The one-dimensional soft-Coulomb model of H₃

Three electrons on a continuous line repel by w(r) = 1/√(r² + 1), in atomic units. Fixed nuclei of charges 1, 1 and 1 at x = −2.5, 0 and 2.5 attract each with v(x) = −1/√((x + 2.5)² + 1) − 1/√(x² + 1) − 1/√((x − 2.5)² + 1). E is the lowest doublet, and E′ the lowest quartet. Nuclear repulsion is not included.

Bounds, including those on v and orbital energies, are rounded outwards (lower ones down, upper ones up). Gaps come from the printed numbers.

Cutting the line at ±14 with Neumann conditions can only lower E, and v ≥ −0.219 outside. With one, two or three electrons out there, their repulsion dropped and the rest bounded as below, the energy is at least −2.532 − 0.219 = −2.751, −1.522 − 2 × 0.219 = −1.960 or −3 × 0.219 = −0.657. So a lower bound for |x| < 14 holds on the whole line, up to −2.751.

At the nuclei, v(0) = −1/√7.25 − 1 − 1/√7.25 = −1.743 and v(2.5) = −1/√26 − 1/√7.25 − 1 = −1.568. Inside the cuts, orbitals 1 to 5 have energies of at least −1.522, −1.266, −0.999, −0.667, −0.487. Dropping w gives E ≥ −2 × 1.522 − 1.266 = −4.310.

A preliminary trial state gives E ≤ −3.03. Bazley's inequality w ≥ P[P(w + c)⁻¹P]⁻¹P − c holds for any projection P and shift c > 0. If P keeps the orbital products with energy under the cutoff −3.03 + 3c, all others stay at or above −3.03, and a finite matrix gives the bound. Projected singly, the pairs in the orbitals (1,1,2), even or odd under exchange, would trade means for harmonic means:
pair | number | ⟨w⟩ | 1/⟨1/(w + 0.02)⟩ − 0.02
(1,1) even | 1 | 0.618 | 0.511
(1,2) odd | 1.5 | 0.484 − 0.134 ≈ 0.350 | 0.304
(1,2) even | 0.5 | 0.484 + 0.134 ≈ 0.618 | 0.516
First order is about −4.310 + 0.618 + 1.5 × 0.350 + 0.5 × 0.618 ≈ −2.858. The cutoff −2.97 keeps 32 doublets and gives −3.048. The best trial state's main configurations in the first eight orbitals have these uncertified weights.
orbitals | energy | in that matrix's lowest state | in the best trial state
(1,1,2) | −2 × 1.522 − 1.266 = −4.310 | 0.7504 | 0.7267
(1,2,3) | −1.522 − 1.266 − 0.999 = −3.787 | 0.1706 | 0.1784
(1,1,4) | −2 × 1.522 − 0.667 = −3.711 | 0.0611 | 0.0669
(1,3,4) | −1.522 − 0.999 − 0.667 = −3.188 | 0.0061 | 0.0082
(2,3,3) | −1.266 − 2 × 0.999 = −3.264 | 0.0066 | 0.0073
(1,2,5) | −1.522 − 1.266 − 0.487 = −3.275 | 0.0030 | 0.0038
(2,2,4) | −2 × 1.266 − 0.667 = −3.199 | 0.0019 | 0.0025
all others | – | 0.0003 | 0.0062

Rayleigh–Ritz with walls at ±14 gives upper bounds, and gaps are relative to w's effect, 1.27.
c | cutoff | Neumann states | lower | upper | gap | time
0.02 | −2.97 | 32 | −3.048 | −3.028 | 1.6% | 0.11 s
0.2 | −2.43 | 87 | −3.0400 | −3.0341 | 0.46% | 0.13 s
0.5 | −1.53 | 323 | −3.0375 | −3.0358 | 0.13% | 0.28 s
1 | −0.03 | 1236 | −3.03658 | −3.03622 | 0.028% | 2.4 s
So −3.03658 ≤ E ≤ −3.03622. Removing electrons in turn (the least spin is lowest, by Lieb–Mattis) leaves H₃⁺ in [−2.53137, −2.53135], costing 0.50485 to 0.50523, then H₃²⁺ in [−1.52151, −1.52150], costing 1.00984 to 1.00987.

The same method encloses the other state.
state | bound without w (inside the cuts) | main orbitals and weight | lower | upper | minus E
lowest quartet | −3.787 | (1,2,3), 88% | −2.83107 | −2.83093 | [0.20515, 0.20565]

Moving the three nuclei gives:
spacings | nuclear repulsion | that plus E | E′ − E
1.5, 1.5 | 2w(1.5) + w(3) = 1.4256 | [−2.0911, −2.0891] | [0.45270, 0.45551]
2, 2 | 2w(2) + w(4) = 1.1370 | [−2.1185, −2.1171] | [0.31675, 0.31875]
2.5, 2.5 | 2w(2.5) + w(5) = 0.938897 | [−2.09769, −2.09732] | [0.20515, 0.20565]
3, 3 | 2w(3) + w(6) = 0.7969 | [−2.06632, −2.06540] | [0.12070, 0.12229]
4, 4 | 2w(4) + w(8) = 0.6091 | [−2.02208, −2.02182] | [0.03244, 0.03293]
So along this path the total has a local minimum between (1.5, 1.5) and (2.5, 2.5).